Chiral Rabi model with a Kerr term: seventh level of a sector

A doublet (σz = ±1, σ₊ = σ₋† = |↑⟩⟨↓|) couples to untruncated oscillators a and b. In units of a's quantum,
H = a†a + 1.5b†b + 1.5σz + 0.2a†²a² + 0.6(aσ₊ + a†σ₋) + 0.6(b†σ₊ + bσ₋).
Enclose the seventh-lowest eigenvalue E among the states that H connects to |0,0,↓⟩ (no quanta in a, none in b).

Bounds are rounded outwards (lower ones down, upper ones up). Gaps and percentage errors come from the printed numbers.

aσ₊ annihilates |0,0,↓⟩, and b†σ₊ and a†σ₋ alternately generate |0,0,↓⟩, |0,1,↑⟩, |1,1,↓⟩, |1,2,↑⟩, |2,2,↓⟩, …. In this chain d(n) = ⟨n|H|n⟩ and β(n) = ⟨n−1|H|n⟩², counting sites from 0.
|j,j,↓⟩: d(2j) = j + 1.5j − 1.5 + 0.2j(j−1) = 0.2j² + 2.3j − 1.5, β(2j) = 0.36j.
|j,j+1,↑⟩: d(2j+1) = j + 1.5(j+1) + 1.5 + 0.2j(j−1) = 0.2j² + 2.3j + 3, β(2j+1) = 0.36(j+1).
Thus d = −1.5, 3, 1, 5.5, 3.9, 8.4, 7.2, 11.7, … and β = 0, 0.36, 0.36, 0.72, 0.72, 1.08, 1.08, 1.44, ….

For any weight q > 0, a link can lower the energy by at most qψ(n)² + (β/q)ψ(n−1)², by a completed square. So H ≥ diag R, with R(n) = d(n) − q(n) − β(n+1)/q(n+1) and q(0) = 0. For the tail, q(2j) = 0.32j and q(2j+1) = j+1 give
R(2j) = 0.2j² + 2.3j − 1.5 − 0.32j − 0.36 = 0.2j² + 1.98j − 1.86,
R(2j+1) = 0.2j² + 2.3j + 3 − (j+1) − 1.125 = 0.2j² + 1.3j + 0.875.
Beyond site 10, R(n) ≥ R(11) = 12.375 ≥ x = 9.027, so there the pivots of H − x, eliminated inwards by p(n) = d(n) − x − β(n+1)/p(n+1), are at least q(n). From q(11) = 6, rounding down:
p(10): 5.973 − 2.16/6 → 5.613
p(9): 6.373 − 1.8/5.613 → 6.052
p(8): 1.873 − 1.8/6.052 → 1.575
p(7): 2.673 − 1.44/1.575 → 1.758
p(6): −1.827 − 1.44/1.758 → −2.647
p(5): −0.627 + 1.08/2.647 → −0.219
p(4): −5.127 + 1.08/0.219 → −0.196
p(3): −3.527 + 0.72/0.196 → 0.146
p(2): −8.027 − 0.72/0.146 → −12.959
p(1): −6.027 + 0.36/12.959 → −6
p(0): −10.527 + 0.36/6 → −10.467
With six negative pivots, Sylvester's law of inertia allows at most six levels below x, so E ≥ 9.027.

Cutting the chain after site 10 can only raise each level (Ritz). At x = 9.029, rounding up:
p(10): 5.971 → 5.971
p(9): 6.371 − 1.8/5.971 → 6.07
p(8): 1.871 − 1.8/6.07 → 1.575
p(7): 2.671 − 1.44/1.575 → 1.757
p(6): −1.829 − 1.44/1.757 → −2.648
p(5): −0.629 + 1.08/2.648 → −0.221
p(4): −5.129 + 1.08/0.221 → −0.242
p(3): −3.529 + 0.72/0.242 → −0.553
p(2): −8.029 + 0.72/0.553 → −6.727
p(1): −6.029 + 0.36/6.727 → −5.975
p(0): −10.529 + 0.36/5.975 → −10.468
Seven are negative, so E < 9.029.

Likewise, with more digits and enough sites to converge, for levels 1 to 8:
level | uncoupled | lower | upper
1 | −1.5 | −1.5812 | −1.5811
2 | 1 | 0.6964 | 0.6965
3 | 3 | 3.1941 | 3.1942
4 | 3.9 | 3.3993 | 3.3994
5 | 5.5 | 5.9110 | 5.9111
6 | 7.2 | 6.4802 | 6.4803
7 | 8.4 | 9.0276 | 9.0277
8 | 10.9 | 9.9609 | 9.9610
Levels 3 and 4 stay at least 0.205 apart.

Levels 6 to 8 have the mean spacing D ≈ 1.74. Each row is a separate certificate, whose pivots keep more digits than the worked ones.
last site kept | lower (pivots) | upper (chain cut there) | gap/D | time
6 | 6.57 (tail) | 9.17 | 1.5 | 3 ms
7 | 9.014 | 9.066 | 0.030 | 4 ms
8 | 9.0255 | 9.0353 | 0.0056 | 4 ms
9 | 9.0261 | 9.0282 | 0.0012 | 4 ms
11 | 9.0276534 | 9.0276556 | 1.3e-6 | 4 ms
12 | 9.027655196 | 9.027655210 | 8.0e-9 | 4 ms
(tail): set by the least R further out.

The uncertified eigenvector's largest weights are 75.9% on |2,3,↑⟩, 11.7% on |3,3,↓⟩ and 5.5% on |3,4,↑⟩, with ⟨a†a⟩ ≈ 2.24, ⟨b†b⟩ ≈ 3.05 and ⟨σz⟩ ≈ 0.635. Second-order perturbation theory about site 5 gives 8.4 + 1.08/4.5 + 1.08/1.2 ≈ 9.540, which is too high by 29% of D.